Lower bounds from spin-reflection positivity for a C₁₁H₁₁ non-Kekulé triradical with one hexagon in the extended Hubbard model

The molecule is C₁₁H₁₁, with the SMILES [CH2]C=Cc1cc([CH2])cc([CH2])c1. Its 11 carbons, numbered in that order, have one π orbital each, and the 11 bonds are 1–2–…–7, 8–9–10, 4–11, 6–8 and 9–11. The Hamiltonian is H = −t Σ hᵢⱼ + U Σ nᵢ↑nᵢ↓ + V Σ (nᵢ − 1)(nⱼ − 1), where hᵢⱼ = Σσ (c†ᵢσ cⱼσ + h.c.) hops along a bond. Here t = 1, U = 6 and V = 1 on the bonds, so energies are in units of t.

E(M) is the lowest energy of this finite lattice model with 11 π electrons and Sᶻ = M, that is, with total spin at least M. We certify these energies and the spin gap.

Bounds are rounded outwards (lower ones down, upper ones up), unless marked ≈. Differences and percentages come from the printed numbers, and errors marked < are rounded up.

Atoms 1, 3, 5, 7, 8, 10 and 11 form one sublattice, against four in the other, and we start from half the difference, M = 3/2. Exchange particles and holes for the down spins, with a sign on one sublattice. A state becomes a 330×330 matrix W, indexed by the occupations a of seven up electrons and b of seven down holes. H acts as L(W) = TW + WT + D∘W, where T is the spinless hopping, ∘ multiplies entries, and D(a, b) = ½Σᵢⱼ Vᵢⱼ(aᵢ − bᵢ)(aⱼ − bⱼ) with Vᵢᵢ = 6. Moving one electron from atom 1 to 2 costs D = 6 − 1 = 5. The matrix V has no eigenvalue below 3.73, so the cross term −a·Vb is minus a Gram matrix.

Replacing a Hermitian W by |W| can't raise that term and changes no other, so some lowest state has W₀ ⪰ 0 (Lieb). If W ≻ 0 and L(W) ⪰ eW, then E(3/2) tr(W₀W) = tr(W₀L(W)) ≥ e tr(W₀W). This matrix form of Barta's bound needs only 330×330 factorizations for 108,900 amplitudes. The Hückel levels are ±2.262, ±1.657, ±1.414, ±1.067 and 0 (three times). W = 1 has L(W) = 2T, so the lowest seven give e ≈ 2×(−6.400) = −12.800. The best determinant found gives −4.15105 and a converged Lanczos vector −5.04189. Errors below are measured from the latter, as shares of the correlation energy between the two, 0.89084.

The matrix exp(−βT) is a projected spin-density-wave state, and multiplying its entries by exp(−gD), a Jastrow factor, keeps it positive. With tr W² = 1 and δ = 10⁻⁷ added to the diagonal, the largest e and the Rayleigh quotient bracket E(3/2) (a dash is below −100):

β | g = 0 | g = 0.05 | g = 0.1 | g = 0.2 | g = 0.3
0.2 | [−8.0, −3.2] | [−8.8, −2.7] | [−9.5, −2.2] | [−10.7, −1.4] | [−11.5, −0.9]
0.4 | [−12.5, −4.11] | [−6.4, −4.0] | [−7.3, −3.6] | [−9.0, −2.6] | [−10.3, −1.7]
0.5 | [−26, −4.0] | [−7.8, −4.23] | [−6.5, −4.0] | [−8.3, −3.0] | [−9.8, −2.0]
1 | [–, −2.4] | [−33, −3.7] | [−11.2, −4.48] | [−6.6, −4.32] | [−8.3, −3.2]
2 | [–, −0.7] | [−56, −2.6] | [−21, −3.9] | [−10.3, −4.74] | [−8.7, −3.9]
5 | [–, −0.2] | [−68, −2.1] | [−35, −3.5] | [−20, −4.66] | [−18, −4.05]

The best lower bound here, at β = 0.4 and g = 0.05, errs by 152%, and the best upper bound, at β = 2 and g = 0.2, by 34%. Lanczos vectors grown from W = 1 needn't be positive, so δ is tuned for their lower bounds.

steps | least eigenvalue of W | δ | E(3/2) ≥ | error | E(3/2) ≤ | error
4 | −0.01 | 0.1 | −7.60 | 287% | −4.133 | 102%
8 | −0.02 | 0.1 | −7.46 | 271% | −4.780 | 29%
12 | −0.01 | 0.1 | −9.21 | 468% | −5.009 | 3.7%
16 | −0.002 | 0.03 | −8.78 | 420% | −5.0392 | 0.30%
24 | −2×10⁻⁶ | 0.001 | −6.86 | 204% | −5.04185 | 0.0045%
32 | 4×10⁻⁶ | 10⁻⁴ | −5.38 | 38% | −5.04189 | <0.002%

After 101 Lanczos steps, W's eigenvalues begin 0.752, 0.282, 0.193, 0.187 and 0.182. With δ = 10⁻⁹ it proves −5.04191 ≤ E(3/2) ≤ −5.04189, in 1.4 s. Other sectors go the same way.

M | size of W | free electrons | E(M) ≥ | E(M) ≤ | E(M) − E(M − 1)
1/2 | 462 | −12.800 | −5.0419 | −5.0418 | –
3/2 | 330 | −12.800 | −5.0420 | −5.0418 | [−0.0002, 0.0001]
5/2 | 165 | −10.666 | −4.1845 | −4.1844 | [0.8573, 0.8576]
7/2 | 55 | −7.838 | −3.0382 | −3.0381 | [1.1462, 1.1464]
9/2 | 11 | −4.524 | −1.6444 | −1.6443 | [1.3937, 1.3939]
11/2 | 1 | 0.000 | 0.0000 | 0.0000 | [1.6443, 1.6444]

So E(3/2) belongs to a quartet, no state lies more than 0.0001 below it, and the lowest state of higher spin is 0.8573 to 0.8576 above it, against 2.134 for free electrons.